Ti²⁰⁺, 2p3p ³P: a two-sided bound from the variance of an open-shell trial state

Electrons 1 and 2 move around a fixed nucleus of charge 22. Their distances from it are a and b, and from each other u, and ∇ acts on the coordinates of both. E is the second level with orbital angular momentum 1 and even parity whose spatial part is antisymmetric in 1 and 2. In units of 1/22 bohr and 484 hartree
  H = −∇²/2 + V, with V = −1/a − 1/b + 1/(22u).
The task is to bound E from both sides, without a basis set.

The configurations are |a − b| ≤ u ≤ a + b. The cosines of the triangle's angles at 1, 2 and the nucleus are c₁ = (a² + u² − b²)/(2au), c₂ = (b² + u² − a²)/(2bu) and c = (a² + b² − u²)/(2ab). The Cartesian coordinates x₁, y₁, x₂, y₂ are measured from the nucleus. States of this symmetry can be taken to be ψ = χ(F(a, b, u) + F(b, a, u)), where χ = x₁y₂ − y₁x₂. As ∇²χ = 0, ∇²(χf) = χΔf, where Δf = ∇²f + 2∇χ·∇f/χ. Then
  |∇a|² = 1, |∇b|² = 1, |∇u|² = 2, ∇a·∇b = 0, ∇a·∇u = c₁, ∇b·∇u = c₂, Δa = 4/a, Δb = 4/b, Δu = 8/u.
Hψ has the same form, with F replaced by VF − ΔF/2.

Let E₊ be the next level of this symmetry above E, and E₋ the one below. On these states (H − E)(H − E₊) ≥ 0 and (H − E₋)(H − E) ≥ 0, as no level lies between. For a trial state with E₋ < ⟨H⟩ < E₊ and variance σ² = ⟨H²⟩ − ⟨H⟩², that gives
  ⟨H⟩ − σ²/(E₊ − ⟨H⟩) ≤ E ≤ ⟨H⟩ + σ²/(⟨H⟩ − E₋) (the Temple–Kato inequalities).
E₋ may be replaced by a variational upper bound that is still below ⟨H⟩. E₊ may be replaced by a proved lower bound that is still above ⟨H⟩, but not by a variational estimate, which is too high. So first bound E₊ from below.

Leaving out the repulsion can only lower each level. In what is left, K = −∇²/2 − 1/a − 1/b, the electrons move independently in hydrogen-like orbitals of energy −1/(2n²). Its lowest states of this symmetry are 2p², 2p3p, 2p4p and so on, so this alone gives E₊ ≥ −5/32 ≈ −0.156. From here on, proved bounds are rounded outwards at each step, starting from unrounded values. The final window comes from the printed bounds, as does its share of the binding energy, which is rounded up.

To keep part of the repulsion, use Bazley's projection. For orthonormal states |i⟩ and the matrix U with entries ⟨i|u|j⟩, Cauchy–Schwarz gives 1/u ≥ Σ|i⟩(U⁻¹)ᵢⱼ⟨j|. Take the N lowest states of K. Then H is above an operator that is K + U⁻¹/22 on their span, and K on the rest.
  state | level of K | its row of U, up to the diagonal
  2p² | −1/4 | 7.2188
  2p3p | −13/72 | −1.9405, 13.4667
  2p4p | −5/32 | −0.7519, −3.5546, 23.6296
E₊ is at least the smaller of the N × N matrix's third eigenvalue and the first level of K that is left out.
  N | third eigenvalue | first level left out
  3 | −0.1543 | −0.1450
With the exact U, N = 3 proves E₊ ≥ −0.1543.

For the level below, the trial state with F = exp(−0.46a − 0.52b) proves E₋ ≤ −0.2426.

Now take F = P exp(−S), with S = αa + βb, where α < β, so that electron 1 is the outer one. Then
  VF − ΔF/2 = (WP + ∇S·∇P − ΔP/2) exp(−S), with W = V + ΔS/2 − |∇S|²/2 = (2α − 1)/a + (2β − 1)/b + 1/(22u) − α²/2 − β²/2.
The variance is the squared norm of (H − ⟨H⟩)ψ for a normalized ψ. Minimizing σ² itself can drift to the higher, more diffuse levels, where it is smaller. A large variational calculation, which is no part of the proof, puts E near e = −0.1762 (computed), so minimize ⟨(H − e)²⟩ = σ² + (⟨H⟩ − e)² instead.
Each round shows how much of the variance lies in a few regions, which are set from that calculation, but chooses its term by scanning a fixed list of 36 terms for P. Any that push α too low or above 0.94β are set aside. The best of the rest, one of the next four and a few drawn at random are shortlisted and optimized more precisely, and the best of them is kept. The tables leave out near-ties with it. For each state that is kept, P is optimized again after S is rounded. These rounds are only computed, and the last state is then treated rigorously.

The outer orbital has one radial node, so start with S = 0.326a + 0.498b and P = −6.12 + a.
Then ⟨H⟩ ≈ −0.1762287 and σ² ≈ 4.0×10⁻⁶. Temple's correction is about 4.0×10⁻⁶/0.022 ≈ 1.8×10⁻⁴.

Round 1. Of six regions, which may overlap, those with the most variance are:
  region | probability | share of σ²
  u < 5 | 8% | 63%
  max(a, b) < 4 | 6% | 42%
  c > 0.6 | 10% | 52%
Some shortlisted terms have these values of ∇S·∇g − Δg/2:
  g = ab²: −5a − 2b²/a + αb² + 2βab
  g = b: β − 2/b
With all the parameters optimized again for each shortlisted term:
  term | its coefficient | ⟨(H − e)²⟩
  ab² | 0.00015 | 3.85×10⁻⁶
  b | 0.038 | 2.44×10⁻⁶
  (a² + b² − u²)/(10 + a + b) | no gain (meaning under about 1%)
  u/(10 + a + b)² | −5.0 | 2.05×10⁻⁶
Keep u/(10 + a + b)². Rounded, S = 0.325a + 0.499b and P = −6.04 + a − 5u/(10 + a + b)².
Then ⟨H⟩ ≈ −0.1762310 and σ² ≈ 2.0×10⁻⁶. Temple's correction is about 2.0×10⁻⁶/0.022 ≈ 9.1×10⁻⁵.

Round 2. Of six regions, which may overlap, those with the most variance are:
  region | probability | share of σ²
  u < 5 | 8% | 32%
  min(a, b) < 2 | 7% | 22%
  c > 0.6 | 10% | 46%
Some shortlisted terms have these values of ∇S·∇g − Δg/2:
  g = 1/(10 + a + b)²: 4/(a(10 + a + b)³) + 4/(b(10 + a + b)³) − 2α/(10 + a + b)³ − 2β/(10 + a + b)³ − 6/(10 + a + b)⁴
  g = u: −4/u + αc₁ + βc₂
  g = u²: −10 + 2αuc₁ + 2βuc₂
  g = bu²: −10b − 2u²/b − 2uc₂ + βu² + 2αbuc₁ + 2βbuc₂
  g = a²u: −4a²/u − 5u − 2ac₁ + 2αau + αa²c₁ + βa²c₂
With all the parameters optimized again for each shortlisted term:
  term | its coefficient | ⟨(H − e)²⟩
  1/(10 + a + b)² | −47 | 1.59×10⁻⁶
  u | 0.026 | 8.03×10⁻⁷
  u² | 0.0010 | 8.60×10⁻⁷
  bu² | 0.00011 | 1.33×10⁻⁶
  (a − b)²/(20 + u) | −0.046 | 1.46×10⁻⁶
  a²u | 0.00018 | 8.74×10⁻⁷
Keep u. Rounded, S = 0.323a + 0.501b and P = −6.15 + a − 12u/(10 + a + b)² + 0.027u.
Then ⟨H⟩ ≈ −0.17624599 and σ² ≈ 8.0×10⁻⁷. Temple's correction is about 8.0×10⁻⁷/0.022 ≈ 3.6×10⁻⁵.

Round 3. Of six regions, which may overlap, those with the most variance are:
  region | probability | share of σ²
  u < 5 | 8% | 52%
  min(a, b) < 2 | 7% | 38%
  c > 0.6 | 10% | 43%
Some shortlisted terms have these values of ∇S·∇g − Δg/2:
  g = a³: 3αa² − 9a
With all the parameters optimized again for each shortlisted term:
  term | its coefficient | ⟨(H − e)²⟩
  ab² | 0.00015 | 6.46×10⁻⁷
  a²u | 0.00010 | 6.00×10⁻⁷
  (a − b)²/(10 + a + b)² | no gain
  a³ | 0.00019 | 6.90×10⁻⁷
  ab/(10 + a + b) | 0.012 | 7.89×10⁻⁷
Keep a²u. Rounded, S = 0.3255a + 0.501b and P = −6.14 + a − 10u/(10 + a + b)² + 0.018u + 0.0001a²u.
Then ⟨H⟩ ≈ −0.17624697 and σ² ≈ 6.0×10⁻⁷. Temple's correction is about 6.0×10⁻⁷/0.022 ≈ 2.7×10⁻⁵.

Round 4. Of six regions, which may overlap, those with the most variance are:
  region | probability | share of σ²
  u < 5 | 8% | 46%
  min(a, b) < 2 | 7% | 31%
  c > 0.6 | 10% | 43%
Some shortlisted terms have these values of ∇S·∇g − Δg/2:
  g = ab: −2a/b − 2b/a + αb + βa
  g = b²/(10 + a + b)²: −5/(10 + a + b)² + 2βb/(10 + a + b)² + 4b²/(a(10 + a + b)³) + 8b/(10 + a + b)³ − 2αb²/(10 + a + b)³ − 2βb²/(10 + a + b)³ − 6b²/(10 + a + b)⁴
With all the parameters optimized again for each shortlisted term:
  term | its coefficient | ⟨(H − e)²⟩
  (a − b)/(20 + u) | −0.29 | 4.98×10⁻⁷
  au/(20 + u) | 0.024 | 5.93×10⁻⁷
  ab | 0.0015 | 5.37×10⁻⁷
  b²/(10 + a + b)² | 1.1 | 5.22×10⁻⁷
Keep (a − b)/(20 + u). Rounded, S = 0.324a + 0.5015b and P = −6.12 + a − 8.3u/(10 + a + b)² + 0.0128u + 0.00009a²u − 0.3(a − b)/(20 + u).
Then ⟨H⟩ ≈ −0.17624786 and σ² ≈ 5.1×10⁻⁷. Temple's correction is about 5.1×10⁻⁷/0.022 ≈ 2.3×10⁻⁵.

Round 5. Of six regions, which may overlap, those with the most variance are:
  region | probability | share of σ²
  u < 5 | 7% | 43%
  min(a, b) < 2 | 7% | 33%
  c > 0.6 | 10% | 43%
Some shortlisted terms have these values of ∇S·∇g − Δg/2:
  g = b³/(10 + a + b)²: −9b/(10 + a + b)² + 3βb²/(10 + a + b)² + 4b³/(a(10 + a + b)³) + 10b²/(10 + a + b)³ − 2αb³/(10 + a + b)³ − 2βb³/(10 + a + b)³ − 6b³/(10 + a + b)⁴
  g = a²b: −2a²/b − 5b + 2αab + βa²
With all the parameters optimized again for each shortlisted term:
  term | its coefficient | ⟨(H − e)²⟩
  ab/(10 + a + b) | −0.11 | 3.40×10⁻⁷
  (a − b)²/(10 + a + b)² | 0.31 | 4.16×10⁻⁷
  b³/(10 + a + b)² | 0.047 | 4.88×10⁻⁷
  u²/(10 + a + b) | 0.0097 | 4.46×10⁻⁷
  a²b | no gain
Keep ab/(10 + a + b). Rounded, S = 0.323a + 0.499b and P = −5.93 + a − 9.6u/(10 + a + b)² + 0.018u + 0.00002a²u − 1.24(a − b)/(20 + u) − 0.113ab/(10 + a + b).
Then ⟨H⟩ ≈ −0.17624828 and σ² ≈ 3.4×10⁻⁷. Temple's correction is about 3.4×10⁻⁷/0.022 ≈ 1.5×10⁻⁵.

Round 6. Of six regions, which may overlap, those with the most variance are:
  region | probability | share of σ²
  u < 5 | 7% | 56%
  min(a, b) < 2 | 7% | 31%
  c > 0.6 | 10% | 59%
Some shortlisted terms have these values of ∇S·∇g − Δg/2:
  g = 1/(10 + a + b): 2/(a(10 + a + b)²) + 2/(b(10 + a + b)²) − α/(10 + a + b)² − β/(10 + a + b)² − 2/(10 + a + b)³
  g = abu: −4ab/u − 2au/b − 2bu/a − ac₂ − bc₁ + αbu + βau + αabc₁ + βabc₂
  g = a² + b² − u²: 2αa + 2βb − 2αuc₁ − 2βuc₂
With all the parameters optimized again for each shortlisted term:
  term | its coefficient | ⟨(H − e)²⟩
  1/(10 + a + b) | −4.9 | 2.86×10⁻⁷
  b²/(10 + a + b)² | no gain
  abu | 0.00015 | 2.09×10⁻⁷
  a² + b² − u² | −0.00025 | 3.24×10⁻⁷
  b | no gain
  (a − b)²/(10 + a + b)² | −0.24 | 3.27×10⁻⁷
Keep abu. Rounded, S = 0.321a + 0.503b and P = −5.905 + a − 8u/(10 + a + b)² + 0.0114u − 0.00003a²u − 1.55(a − b)/(20 + u) − 0.135ab/(10 + a + b) + 0.000166abu.
Then ⟨H⟩ ≈ −0.17624883 and σ² ≈ 2.1×10⁻⁷. Temple's correction is about 2.1×10⁻⁷/0.022 ≈ 9.5×10⁻⁶.

Round 7. Of six regions, which may overlap, those with the most variance are:
  region | probability | share of σ²
  u < 5 | 7% | 55%
  min(a, b) < 2 | 7% | 36%
  c > 0.6 | 10% | 51%
Some shortlisted terms have these values of ∇S·∇g − Δg/2:
  g = b²/(10 + a + b): −5/(10 + a + b) + 2βb/(10 + a + b) + 2b²/(a(10 + a + b)²) + 4b/(10 + a + b)² − αb²/(10 + a + b)² − βb²/(10 + a + b)² − 2b²/(10 + a + b)³
With all the parameters optimized again for each shortlisted term:
  term | its coefficient | ⟨(H − e)²⟩
  u²/(10 + a + b) | 0.0086 | 1.74×10⁻⁷
  (a² + b² − u²)/(10 + a + b)³ | −3.9 | 1.46×10⁻⁷
  b²/(10 + a + b) | −0.022 | 1.96×10⁻⁷
  b³/(10 + a + b)² | −0.069 | 1.95×10⁻⁷
Keep (a² + b² − u²)/(10 + a + b)³. Rounded, S = 0.3215a + 0.503b and P = −5.87 + a − 9u/(10 + a + b)² + 0.008u − 0.000029a²u − 1.43(a − b)/(20 + u) − 0.132ab/(10 + a + b) + 0.000176abu − 4(a² + b² − u²)/(10 + a + b)³.
Then ⟨H⟩ ≈ −0.17624890 and σ² ≈ 1.5×10⁻⁷. Temple's correction is about 1.5×10⁻⁷/0.022 ≈ 6.8×10⁻⁶.

Round 8. Of six regions, which may overlap, those with the most variance are:
  region | probability | share of σ²
  u < 5 | 7% | 50%
  min(a, b) < 2 | 7% | 34%
  c > 0.6 | 10% | 48%
Some shortlisted terms have these values of ∇S·∇g − Δg/2:
  g = a⁴: 4αa³ − 14a²
With all the parameters optimized again for each shortlisted term:
  term | its coefficient | ⟨(H − e)²⟩
  bu/(10 + a + b)² | −1.2 | 1.11×10⁻⁷
  a⁴ | no gain
  au/(20 + u) | 0.081 | 9.78×10⁻⁸
  ab² | −0.000094 | 1.23×10⁻⁷
Keep au/(20 + u). Rounded, S = 0.323a + 0.504b and P = −5.92 + a − 6.5u/(10 + a + b)² − 0.015u − 0.00003a²u − 1.24(a − b)/(20 + u) − 0.105ab/(10 + a + b) + 0.000204abu − 6(a² + b² − u²)/(10 + a + b)³ + 0.082au/(20 + u).
Then ⟨H⟩ ≈ −0.176248921 and σ² ≈ 9.6×10⁻⁸. Temple's correction is about 9.6×10⁻⁸/0.022 ≈ 4.4×10⁻⁶.

Round 9. Of six regions, which may overlap, those with the most variance are:
  region | probability | share of σ²
  u < 5 | 7% | 34%
  min(a, b) < 2 | 7% | 35%
  c > 0.6 | 10% | 35%
Some shortlisted terms have these values of ∇S·∇g − Δg/2:
  g = b²: 2βb − 5
  g = u/(20 + u): −4/(u(20 + u)) + αc₁/(20 + u) + βc₂/(20 + u) + 6/(20 + u)² − αuc₁/(20 + u)² − βuc₂/(20 + u)² − 2u/(20 + u)³
With all the parameters optimized again for each shortlisted term:
  term | its coefficient | ⟨(H − e)²⟩
  a²b | −0.000052 | 9.34×10⁻⁸
  b² | 0.00046 | 9.53×10⁻⁸
  ab | 0.011 | 7.36×10⁻⁸
  u/(20 + u) | −0.62 | 7.10×10⁻⁸
  bu² | 0.000015 | 9.65×10⁻⁸
Keep u/(20 + u). Rounded, S = 0.323a + 0.5054b and P = −5.995 + a − 2.3u/(10 + a + b)² − 0.0084u − 0.00006a²u − 1.13(a − b)/(20 + u) − 0.068ab/(10 + a + b) + 0.000215abu − 3(a² + b² − u²)/(10 + a + b)³ + 0.123au/(20 + u) − 0.62u/(20 + u).
Then ⟨H⟩ ≈ −0.176248748 and σ² ≈ 7.0×10⁻⁸. Temple's correction is about 7.0×10⁻⁸/0.022 ≈ 3.2×10⁻⁶.
One more round still finds a gain, but only nine were planned, so stop here.

For the last state kept, quadrature with rigorous error bounds gives ⟨H⟩ ≈ −0.176248748 and σ² ≤ 6.99×10⁻⁸. The corrections are at most 6.99×10⁻⁸/0.0219 ≤ 3.20×10⁻⁶ below and 6.99×10⁻⁸/0.0663 ≤ 1.06×10⁻⁶ above, which proves −0.17625195 ≤ E ≤ −0.17624768.

The window is 4.3×10⁻⁶ wide, at most 8.4×10⁻⁵ of the binding energy below the continuum for this symmetry at −0.125. For comparison, the large variational calculation gives E ≈ −0.176249 (computed).